Completing the square for a quartic single well

(a) A particle on the line has H = −d²/dx² + V with V = x⁴/4 − x²/2 − x/2 (ħ²/2m = 1). E₀ is its lowest energy. Bound E₀ from below by factorizing H, and from above by a trial state.
(b) As in (a), with V = x⁴/4 − x²/2 − x.

Bounds are rounded outwards (lower ones down, upper ones up). Gaps, and the percentages by which bounds miss, come from the rounded numbers as printed.

(a) For real W(x), integrating ‖ψ′ + Wψ‖² by parts gives H = A†A + U, with A = d/dx + W and U = V + W′ − W². As A†A ≥ 0, E₀ ≥ inf U, and a number lies under U if the difference can be written with no negative term.

With W = ax², U = (1/4 − a²)x⁴ − x²/2 + (2a − 1/2)x, and inf U is largest near a = 0.250. For W = x²/4,
  W′ = x/2 and W² = x⁴/16
  U = 3x⁴/16 − x²/2
  U + 1/3 = 3x⁴/16 − x²/2 + 1/3 = (3/16)(x² − 4/3)² ≥ 0
so E₀ ≥ −1/3 > −0.334.

With W = kx² + bx + a, U = (1/4 − k²)x⁴ − 2bkx³ − (2ak + b² + 1/2)x² + (−2ab + 2k − 1/2)x + b − a², and inf U is largest near a = −0.345, b = 0.324 and k = 0.226. For W = x²/5 + 2x/5 − 2/5,
  W′ = 2x/5 + 2/5 and W² = x⁴/25 + 4x³/25 − 8x/25 + 4/25
  U = 21x⁴/100 − 4x³/25 − x²/2 + 11x/50 + 6/25
  U + 27/200 = 21x⁴/100 − 4x³/25 − x²/2 + 11x/50 + 3/8 = (21/100)(x² − 8x/21 − 4/3)² + (1/150)(x + 1/2)² + 4x²/175 ≥ 0
so E₀ ≥ −27/200 = −0.135.

Upper bound. The mean energy of any trial state is at least E₀. Take ψ = φ = e^(−(x − 1/2)²/2), so that ψ′/φ = 1/2 − x. Averaging over the normalized φ², x is Gaussian with mean 1/2 and variance 1/2, so ⟨x⟩ = 1/2, ⟨x²⟩ = 3/4 and ⟨x⁴⟩ = 25/16. Then
  kinetic = ⟨x² − x + 1/4⟩ = 3/4 − 1/2 + 1/4 = 1/2
  potential = ⟨x⁴/4 − x²/2 − x/2⟩ = 25/64 − 3/8 − 1/4 = −15/64
and E₀ ≤ 1/2 − 15/64 = 17/64 < 0.266.

So −0.135 ≤ E₀ ≤ 0.266, a gap of 40% of the zero-point energy (0.998). Numerically (uncertified) E₀ ≈ 0.1963. On the same scale the lower bounds −0.334 and −0.135 miss it by 53% and 33%, and the upper by 7.0%. In the numerical state, and for the last W, ⟨A†A⟩ makes up 13% of E₀ + 27/200 and ⟨U + 27/200⟩ the other 87%.

(b) With W = ax², U = (1/4 − a²)x⁴ − x²/2 + (2a − 1)x, and inf U is largest near a = 0.323. For W = x²/3,
  W′ = 2x/3 and W² = x⁴/9
  U = 5x⁴/36 − x²/2 − x/3
  U + 37/40 = 5x⁴/36 − x²/2 − x/3 + 37/40 = (5/36)(x² − 11/5)² + (1/9)(x − 3/2)² + 1/360 ≥ 0
so E₀ ≥ −37/40 = −0.925.

With W = bx² + a, U = (1/4 − b²)x⁴ − (2ab + 1/2)x² + (2b − 1)x − a², and inf U is largest near a = −0.500 and b = 0.500. For W = x²/2 − 1/2,
  W′ = x and W² = x⁴/4 − x²/2 + 1/4
  U = −1/4
so E₀ ≥ −1/4 = −0.25.

Upper bound. Take ψ = φ = e^(−2(x − 1)²/3), so that ψ′/φ = 4/3 − 4x/3. Averaging over the normalized φ², x is Gaussian with mean 1 and variance 3/8, so ⟨x⟩ = 1, ⟨x²⟩ = 11/8 and ⟨x⁴⟩ = 235/64. Then
  kinetic = ⟨16x²/9 − 32x/9 + 16/9⟩ = 22/9 − 32/9 + 16/9 = 2/3
  potential = ⟨x⁴/4 − x²/2 − x⟩ = 235/256 − 11/16 − 1 = −197/256
and E₀ ≤ 2/3 − 197/256 = −79/768 < −0.102.

So −0.250 ≤ E₀ ≤ −0.102, a gap of 12% of the zero-point energy (1.26). Numerically (uncertified) E₀ ≈ −0.1679. On the same scale the lower bounds −0.925 and −0.250 miss it by 60% and 6.5%, and the upper by 5.2%. In the numerical state, and for the last W, ⟨A†A⟩ makes up all of E₀ + 1/4, as U is constant.